Relaxation rate of a kinetically constrained three-state chain

In equilibrium the sites of an infinite chain independently hold 0, 1 or 2, with probabilities 1/3, 1/3 and 1/3. Site i is redrawn at rate 1 in the surroundings 0·0, 0·1, 1·0, 1·1, 1·2 and at rate 2 in the surroundings 2·0, 2·1, 2·2 (the dot is site i), and is frozen otherwise. Bound the generator's gap Δ.

All bounds are rounded outwards (lower ones down, upper ones up). The percentage width comes from the printed bounds, as does the percentage after “at least”, which is rounded down.

Minus the generator is H = Σhᵢ, where hᵢ = g(1 − average over site i), and the rate g depends on the context, which is written with a dot for that site. A site with 1 on its right is always mobile, so that string can spread to free any site, and only constants are invariant.

On 2 free sites (in parentheses) between fixed ones, the slowest blocks of H are
0(00,01,02,10,11,12,20,21,22)0 (and 1 more with this spectrum): [[4,−1,−1,−1,0,0,−1,0,0], [−1,4,−1,0,−1,0,0,−1,0], [−1,−1,2,0,0,0,0,0,0], [−1,0,0,4,−1,−1,−1,0,0], [0,−1,0,−1,4,−1,0,−1,0], [0,0,0,−1,−1,2,0,0,0], [−1,0,0,−1,0,0,6,−2,−2], [0,−1,0,0,−1,0,−2,6,−2], [0,0,0,0,0,0,−2,−2,4]]/3, characteristic polynomial x(x − 2)(3x² − 6x + 2)(3x² − 12x + 10)(9x³ − 36x² + 40x − 12), eigenvalues 0, (3 − √3)/3, 0.489, 1.16, (6 − √6)/3, …
0(00,01,10,11,12,20,21,22)2: [[2,0,−1,0,0,−1,0,0], [0,2,0,−1,0,0,−1,0], [−1,0,4,−1,−1,−1,0,0], [0,−1,−1,4,−1,0,−1,0], [0,0,−1,−1,2,0,0,0], [−1,0,−1,0,0,6,−2,−2], [0,−1,0,−1,0,−2,6,−2], [0,0,0,0,0,−2,−2,4]]/3, characteristic polynomial x(3x³ − 15x² + 21x − 7)(27x⁴ − 135x³ + 225x² − 147x + 32), eigenvalues 0, 0.464, 0.485, 0.762, 1.43, …

A short certificate, checked exactly, is M = 0.5{h₁,h₂} + 0.5{h₂,h₃} + {h₁,h₃} + ΣᵢΣ_P aᵢ(P) g(P) Pᵢ ≥ 0, where h = Σg(P) P, with one projector P for each context:
context | g | a₁, a₂, a₃ | g − Σa
0·0 | 1 | 0.35, 0.5, −0.17 | 0.32
0·1 | 1 | 0.4, 0.55, −0.27 | 0.32
1·0 | 1 | 0.32, 0.2, 0.16 | 0.32
1·1 | 1 | 0.23, 0.2, 0.25 | 0.32
1·2 | 1 | −0.15, 0.4, 0.43 | 0.32
2·0 | 2 | 0.6, 0.45, 0.63 | 0.32
2·1 | 2 | 0.3, 0.58, 0.8 | 0.32
2·2 | 2 | −0.1, 1.13, 0.65 | 0.32
The anticommutators have total weight 1 at each distance up to 2, as in H², and farther terms commute and have products ≥ 0. So the translates of M add up to at most H² − 0.32H, and Δ ≥ 0.32.

Upper bounds. A test function Σₓe^(ikx)uₓ gives Δ ≤ f/S, its Dirichlet form over its variance, per site. Below, [w] is 1 where the string w occurs and 0 elsewhere. For u = [02] at k = π, f sums probability × rate × |change|² over one direction of each move that contributes: 0(2→0)0 1/27 × 1/3 × 1; 0(2→0)1 1/27 × 1/3 × 1; 0(2→1)0 1/27 × 1/3 × 1; 0(2→1)1 1/27 × 1/3 × 1; 1(1→0)2 1/27 × 1/3 × 1; 1(2→0)2 1/27 × 1/3 × 1; 2(1→0)2 1/27 × 2/3 × 1; 2(2→0)2 1/27 × 2/3 × 1. S is the Fourier sum of the covariances at all distances. The best few distinct bounds from each length of string, with k the best multiple of π/2 or π/3 for each u:
u | mean | covariance at distance 0, 1, … | k | S | f | Δ ≤
[0] | 1/3 | 2/9 | 0 | 2/9 | 22/81 | 11/9
[00] | 1/9 | 8/81, 2/81 | 0 | 4/27 | 16/81 | 4/3
[02] | 1/9 | 8/81, −1/81 | π | 10/81 | 10/81 | 1
[002] | 1/27 | 26/729, −1/729, −1/729 | π | 26/729 | 34/729 | 17/13
[012] | 1/27 | 26/729, −1/729, −1/729 | 2π/3 | 28/729 | 43/729 | 43/28
Optimizing u on 1, 2, 3, 4, 5 sites (2, 6, 18, 54, 162 parameters, 0.1 s) gives Δ ≤ 11/9, 0.840, 0.673, 0.6548, 0.6540 at k = 0, π, π, π, π.

Lower bounds. Let εₘ be the least nonzero level of m consecutive terms with the worst fixed boundary. Terms more than 1 apart commute, so their products are ≥ 0, and ‖h‖ ≤ 2. Squaring the block and adding its translates, as Knabe did, then gives Δ ≥ (mεₘ − 2)/(m − 1), which no length below makes positive. Gosset and Mozgunov's weights j(m + 1 − j) on the terms give (35/32)(ε₅ − 2/7) at m = 5. More flexibly, a semidefinite program makes Σᵢⱼhᵢhⱼ/(m − |i − j|) − γΣhᵢ/m + Y⊗1 − 1⊗Y ≥ 0 on the block, where Y acts on the excited states of m − 1 terms, within each class of strings that they connect. Over all translates Y cancels and only distant products are missing, so H² ≥ γH and Δ ≥ γ.
m | largest matrix | εₘ ≥ | that boundary | Gosset–Mozgunov | unknowns in Y | γ | seconds
2 | 9 | 0.4226 | 0…0 | none | 24 | 0.0790 | 0.03
3 | 27 | 0.2600 | 0…2 | none | 316 | 0.573 | 0.1
4 | 81 | 0.3083 | 0…2 | none | 3159 | 0.6518 | 8
5 | 243 | 0.3112 | 0…2 | 0.0278 | – | not run | 0.3

What mattered at m = 3. Each version of that inequality is limited by a worst block state (uncertified), whose products at distance 0, 1, … add up to about the best γ, in units of its energy. With Y = 0 it has 28, 49, 23% of its energy on successive terms, whereas Y forces equal shares.
version | % of its energy in the leading contexts | products by distance | γ
Y = 0 | 0·0: 28, 2·2: 22, 1·2: 22, 0·1: 20, the rest: 8 | 1.264, −1.484, 0.001 | none
no products beyond distance 1 | 0·1: 22, 0·0: 19, 1·2: 19, 2·2: 17, the rest: 23 | 1.291, −0.983 | 0.307
full | 1·2: 21, 0·1: 20, 0·0: 18, 2·2: 14, the rest: 27 | 1.278, −0.842, 0.138 | 0.573

So 0.6518 ≤ Δ ≤ 0.6540, a width of 0.34% of the upper bound. The level ε₅ ≤ 0.3113, with 29, 56, 14, 1, <1% of its energy on successive terms, lies at least 52% below Δ: the ends put it inside the bulk gap.